Barta's rule for spinless fermions on a wheel with five spokes

The bonds ⟨ij⟩ are 1–2, 1–5, 1–6, 2–3, 2–6, 3–4, 3–6, 4–5, 4–6, 5–6. N fermions have H = Σ [V nᵢnⱼ − t(cᵢ†cⱼ + cⱼ†cᵢ)]. Does Barta's rule, that E₀ ≥ min Hψ/ψ for positive ψ, apply to the lowest level E₀ of the sector named? Enclose that level.
  (a) N = 4; t = −2; V = 1; even under the site swap (1 2)(3 5)
  (b) N = 4; t = −1; V = 2; even under the site swap (1 2)(3 5)
  (c) N = 4; t = −1; V = 4; even under the site swap (1 2)(3 5)

Bounds are rounded outwards (lower ones down, upper ones up). Percentages come from the rounded numbers as printed.

(a) Label each site by its occupation, and order the creation operators by site. A symmetry relabels them, and reordering gives a sign. The amplitudes (with their weights) are ψ₁ on 111100 (2), ψ₂ on 111010 (1), ψ₃ on 111001 (2), ψ₄ on 101110 (2), ψ₅ on 101101 (2), ψ₆ on 101011 (2), ψ₇ on 100111 (2). Configurations unrelated to these vanish in this sector. The weight w counts the configurations that share an amplitude, up to a sign. H is symmetric for the squared norm Σ wψ², and ⟨H⟩ = Σ wψ(Hψ)/Σ wψ². Now
  (Hψ)₁ = 3ψ₁ + 2ψ₂ + 2ψ₃ + 2ψ₄ + 2ψ₅ + 2ψ₇
  (Hψ)₂ = 4ψ₁ + 3ψ₂ + 4ψ₃ + 4ψ₆
  (Hψ)₃ = 2ψ₁ + 2ψ₂ + 5ψ₃ − 2ψ₆
  (Hψ)₄ = 2ψ₁ + ψ₄ + 2ψ₅ − 2ψ₆ + 2ψ₇
  (Hψ)₅ = 2ψ₁ + 2ψ₄ + 4ψ₅ + 2ψ₆ − 2ψ₇
  (Hψ)₆ = 2ψ₂ − 2ψ₃ − 2ψ₄ + 2ψ₅ + 2ψ₆ + 2ψ₇
  (Hψ)₇ = 2ψ₁ + 2ψ₄ − 2ψ₅ + 2ψ₆ + 5ψ₇
The rule needs every off-diagonal element of H to be negative or zero. Around ψ₂ → ψ₁ → ψ₃ → ψ₂ the elements are 4, 2, 2. An odd number are positive, and changing the signs of amplitudes keeps the elements' product. So they cannot all be made negative, and the rule does not apply.

For an upper bound, ψ = (3, −10, 4, 8, −7, 11, −6) has Hψ = (−13, 42, −16, −34, 28, −48, 28) and ⟨H⟩ = (−78 − 420 − 128 − 544 − 392 − 1056 − 336)/(18 + 100 + 32 + 128 + 98 + 242 + 72) = −1477/345 ≤ −4.2811. Yet (3, 3, 1, 1, 1, 1, 2) goes to (25, 29, 15, 11, 10, 10, 18), from which the rule would give the false E₀ ≥ 25/3.

Making every off-diagonal element negative can only lower E₀, as replacing ψ by |ψ| shows, and then the rule holds. That matrix maps (10, 12, 6, 11, 8, 11, 8) to (−60, −72, −36, −63, −48, −68, −40), so E₀ ≥ −68/11 ≥ −6.1819. Completing squares keeps the signs:
  ⟨ψ|H + 5|ψ⟩ = 2(ψ₁ + 2ψ₂ + ψ₃ + ψ₆)² + (2/9)(ψ₁ + 9ψ₃ − 3ψ₆)² + (4/3)(ψ₁ + 3ψ₄ + ψ₅ − ψ₆ + ψ₇)² + (2/39)(8ψ₅ + 13ψ₆ + 8ψ₇)² + (4/63)(14ψ₁ + 3ψ₅ + 3ψ₇)² + (22/4823)(53ψ₅ − 38ψ₇)² + (436/53)ψ₇² ≥ 0,
so E₀ ≥ −5.

Hence −5 ≤ E₀ ≤ −4.2811, a gap of 9.9% of the trial energy's depth below the best unsymmetrized configuration (at 3). Numerically (uncertified) E₀ ≈ −4.2845, so the lower bound has over 99% of the slack.

(b) Now
  (Hψ)₁ = 6ψ₁ + ψ₂ + ψ₃ + ψ₄ + ψ₅ + ψ₇
  (Hψ)₂ = 2ψ₁ + 6ψ₂ + 2ψ₃ + 2ψ₆
  (Hψ)₃ = ψ₁ + ψ₂ + 10ψ₃ − ψ₆
  (Hψ)₄ = ψ₁ + 5ψ₄ + ψ₅ − ψ₆ + ψ₇
  (Hψ)₅ = ψ₁ + ψ₄ + 8ψ₅ + ψ₆ − ψ₇
  (Hψ)₆ = ψ₂ − ψ₃ − ψ₄ + ψ₅ + 7ψ₆ + ψ₇
  (Hψ)₇ = ψ₁ + ψ₄ − ψ₅ + ψ₆ + 10ψ₇
Around ψ₂ → ψ₁ → ψ₃ → ψ₂ the elements are 2, 1, 1, so again the rule does not apply.

For an upper bound, ψ = (−3, 9, −2, −7, 4, −7, 3) has Hψ = (−11, 30, −7, −24, 12, −24, 9) and ⟨H⟩ = (66 + 270 + 28 + 336 + 96 + 336 + 54)/(18 + 81 + 8 + 98 + 32 + 98 + 18) = 1186/353 ≤ 3.3598. Yet (3, 3, 3, 1, 1, 1, 3) goes to (29, 32, 35, 11, 10, 10, 34), from which the rule would give the false E₀ ≥ 29/3.

With its off-diagonal elements made negative, H maps (9, 11, 4, 9, 5, 7, 4) to (21, 26, 13, 20, 11, 16, 10), so E₀ ≥ 11/5 = 2.2. Better,
  ⟨ψ|H − 3|ψ⟩ = (1/3)(2ψ₁ + 3ψ₂ + 2ψ₃ + 2ψ₆)² + (2/57)(ψ₁ + 19ψ₃ − 5ψ₆)² + (ψ₁ + 2ψ₄ + ψ₅ − ψ₆ + ψ₇)² + (1/9)(ψ₁ + 9ψ₅ + 3ψ₆ − 3ψ₇)² + (4/27)(ψ₁ + 3ψ₆ + 9ψ₇)² + (20/3591)(−8ψ₁ + 21ψ₆)² + (190/63)ψ₁² ≥ 0,
so E₀ ≥ 3.

Hence 3 ≤ E₀ ≤ 3.3598, a gap of 14% of the trial energy's depth below the best unsymmetrized configuration (at 6). Numerically E₀ ≈ 3.3551, so the lower bound has 99% of the slack.

(c) Now
  (Hψ)₁ = 12ψ₁ + ψ₂ + ψ₃ + ψ₄ + ψ₅ + ψ₇
  (Hψ)₂ = 2ψ₁ + 12ψ₂ + 2ψ₃ + 2ψ₆
  (Hψ)₃ = ψ₁ + ψ₂ + 20ψ₃ − ψ₆
  (Hψ)₄ = ψ₁ + 11ψ₄ + ψ₅ − ψ₆ + ψ₇
  (Hψ)₅ = ψ₁ + ψ₄ + 16ψ₅ + ψ₆ − ψ₇
  (Hψ)₆ = ψ₂ − ψ₃ − ψ₄ + ψ₅ + 15ψ₆ + ψ₇
  (Hψ)₇ = ψ₁ + ψ₄ − ψ₅ + ψ₆ + 20ψ₇
Around ψ₂ → ψ₁ → ψ₃ → ψ₂ the elements are 2, 1, 1, so again the rule does not apply.

For an upper bound, ψ = (1, −1, 0, −1, 0, 0, 0) has Hψ = (10, −10, 0, −10, 0, 0, 0) and ⟨H⟩ = (20 + 10 + 20)/(2 + 1 + 2) = 10. Yet (2, 1, 2, 1, 3, 2, 3) goes to (34, 24, 41, 17, 50, 34, 62), from which the rule would give the false E₀ ≥ 50/3.

With its off-diagonal elements made negative, H maps (10, 11, 3, 10, 4, 5, 3) to (89, 96, 34, 88, 36, 44, 31), so E₀ ≥ 96/11 ≥ 8.7272. Better,
  ⟨ψ|H − 10|ψ⟩ = 2(ψ₁ + ψ₂ + ψ₃ + ψ₆)² + (2/9)(9ψ₃ − 2ψ₆)² + 2(ψ₁ + ψ₄ + ψ₅ − ψ₆ + ψ₇)² + (2/5)(5ψ₅ + 2ψ₆ − 2ψ₇)² + (2/205)(14ψ₆ + 41ψ₇)² + (590/369)ψ₆² ≥ 0,
so E₀ ≥ 10. The bounds meet, so E₀ = 10.